Building a superpotential for a spiked oscillator, one function at a time

In the continuum in three dimensions, H = −∇² + V(r) (ħ = 1, mass ½), with V(r) = r² + 1/r⁶. Bound the lowest level E with ℓ = 3 and with ℓ = 6 by factorizing H. Errors are relative to the kinetic energy.

Bounds are rounded outwards (lower ones down, upper ones up). Errors come from the printed numbers, unless stated otherwise.

For ℓ = 3 and any φ(r), let A = d/dr − 4/r + φ. On reduced radial functions H = A†A + L, where L = V + φ′ + 8φ/r − φ², so E ≥ inf L (Barta), as A†A ≥ 0. If the solution of Au = 0 has a finite norm and energy, it gives the upper bound ⟨L⟩. Maximizing inf L is a convex problem. Of 35 candidate terms, each step adds the one that does best and can be rounded and proved in interval arithmetic, with near ties going to the shorter formula. A few of the others, picked by rank, are compared with it, using unrounded and uncertified optima. The tables give each step's bounds, L at a few radii, and the time to round and prove the lower bound. Errors are measured from the middle of the node count's interval.

1. Alone, r leaves an error of 1.2%. Using r/√(25 + r²) instead would make it 3.9 times as large, and using r/(25 + r²) instead would make it 6.8 times as large. With φ = 0.996r, L = 1/r⁶ + 8.964 + 0.007984r² ≥ 9.01, tightest at r ≈ 2.1. Here u = r⁴ exp(−0.498r²).
2. Adding 1/r³ removes 80% of the error. That gain would be 84% as large with e^(−2r), 24% with 1/(0.5 + r) and 4.9% with √r. With φ = 0.998r − 0.22/r³, L = 0.9516/r⁶ − 1.1/r⁴ + 0.43912/r² + 8.982 + 0.003996r² ≥ 9.052, tightest at r ≈ 1.5 and 2.5. Here u = r⁴ exp(−0.11/r² − 0.499r²).
3. Adding r e^(−2r) removes 46% of the error. That gain would be 79% as large with r e^(−4r²), 40% with 1/(0.5 + r) and 24% with √r. With φ = 0.998r − 0.33/r³ + 0.29r e^(−2r), L = 0.8911/r⁶ − 1.65/r⁴ + 0.65868/r² + 8.982 + 0.003996r² + 0.1914e^(−2r)/r² + 2.61e^(−2r) − 0.58r e^(−2r) − 0.57884r²e^(−2r) − 0.0841r²e^(−4r) ≥ 9.0569, tightest at r ≈ 1.2 and 2.3.
4. Adding r e^(−4r²) removes 57% of the error. That gain would be 84% as large with e^(−2r). With φ = 0.998r − 0.34/r³ + 0.268r e^(−2r) − 1.7r e^(−4r²), φ′ = 0.998 + 1.02/r⁴ + 0.268(1 − 2r)e^(−2r) + 1.7(8r² − 1)e^(−4r²) and L ≥ 9.0602, tightest at r ≈ 1.4 and 2.4.
5. Adding e^(−2r) removes 43% of the error. That gain would be 78% as large with r e^(−0.25r²). With φ = 0.999r − 0.406/r³ + 0.216r e^(−2r) − 1.2r e^(−4r²) + 0.439e^(−2r), φ′ = 0.999 + 1.218/r⁴ + 0.216(1 − 2r)e^(−2r) + 1.2(8r² − 1)e^(−4r²) − 0.878e^(−2r) and L ≥ 9.0613, tightest at r ≈ 1.5 and 2.2.

A validated node count gives 9.062729 < E < 9.062730, with a kinetic energy near 4.42.
step | lower | error | upper | error | L(1) | L(1.6) | L(2.1) | L(2.6) | L(3) | time
1 | 9.01 | 1.2% | 9.076 | 0.30% | 9.972 | 9.044 | 9.011 | 9.021 | 9.037 | 7 ms
2 | 9.052 | 0.24% | 9.0644 | 0.038% | 9.277 | 9.053 | 9.054 | 9.053 | 9.054 | 30 ms
3 | 9.0569 | 0.13% | 9.06327 | 0.012% | 9.1065 | 9.0617 | 9.0577 | 9.0579 | 9.0613 | 60 ms
4 | 9.0602 | 0.057% | 9.06294 | 0.0048% | 9.0650 | 9.0618 | 9.0609 | 9.0609 | 9.0637 | 90 ms
5 | 9.0613 | 0.032% | 9.06288 | 0.0034% | 9.0650 | 9.0615 | 9.0614 | 9.0615 | 9.0615 | 0.1 s

Refitting without one term multiplies the final unrounded error by 2000 (r), 6.2 (1/r³), 5.0 (r e^(−2r)), 2.2 (r e^(−4r²)) and 1.8 (e^(−2r)). At step 5 the dual optimum (uncertified), the lowest-energy distribution that these terms can't rule out, puts probabilities 0.0199, 0.2548, 0.6251 and 0.1002 at r ≈ 0.9499, 1.502, 2.153 and 3.304. Its ⟨r⟩ ≈ 2.08 and ⟨V⟩ ≈ 4.64 compare with the true 2.09 and 4.64.

For ℓ = 6, L = V + φ′ + 14φ/r − φ².

1. Alone, r leaves an error of 0.052%. Using r/√(100 + r²) instead would make it 19 times as large, and using r/(100 + r²) instead would make it 37 times as large. With φ = 0.9995r, L = 1/r⁶ + 14.9925 + 0.00099975r² ≥ 15.0023, tightest at r ≈ 2.7. Here u = r⁷ exp(−0.49975r²).
2. Adding 1/r³ removes 85% of the error. That gain would be 97% as large with e^(−2r). With φ = 0.99991r − 0.048/r³, L = 0.997696/r⁶ − 0.528/r⁴ + 0.09599136/r² + 14.99865 + 0.0001799919r² ≥ 15.0056, tightest at r ≈ 2.2. Here u = r⁷ exp(−0.024/r² − 0.499955r²).
3. Adding 1/r² removes 48% of the error. That gain would be 99.7% as large with r e^(−0.25r²). With φ = 0.9997r − 0.083/r³ + 0.016/r², L = 0.993111/r⁶ + 0.002656/r⁵ − 0.913256/r⁴ + 0.192/r³ + 0.1659502/r² − 0.0319904/r + 14.9955 + 0.00059991r² ≥ 15.00588, tightest at r ≈ 2.0 and 3.0.

A validated node count gives 15.00618808 < E < 15.00618809, with a kinetic energy near 7.49.
step | lower | error | upper | error | L(2) | L(2.2) | L(2.7) | L(3.2) | L(4) | time
1 | 15.0023 | 0.052% | 15.006209 | 0.00028% | 15.0121 | 15.0062 | 15.0024 | 15.0037 | 15.0087 | 10 ms
2 | 15.0056 | 0.0079% | 15.0061910 | 0.000039% | 15.00596 | 15.00561 | 15.00577 | 15.00576 | 15.00571 | 30 ms
3 | 15.00588 | 0.0041% | 15.0061894 | 0.000018% | 15.00591 | 15.00601 | 15.00594 | 15.00593 | 15.00715 | 60 ms

At step 3 the dual optimum (uncertified), the lowest-energy distribution that these terms can't rule out, puts probabilities 0.27 and 0.73 at r ≈ 1.96 and 2.98. Its ⟨r⟩ ≈ 2.70 and ⟨V⟩ ≈ 7.53 compare with the true 2.70 and 7.52.

These factorizations alone put the excitation energy between 5.9430 and 5.9449.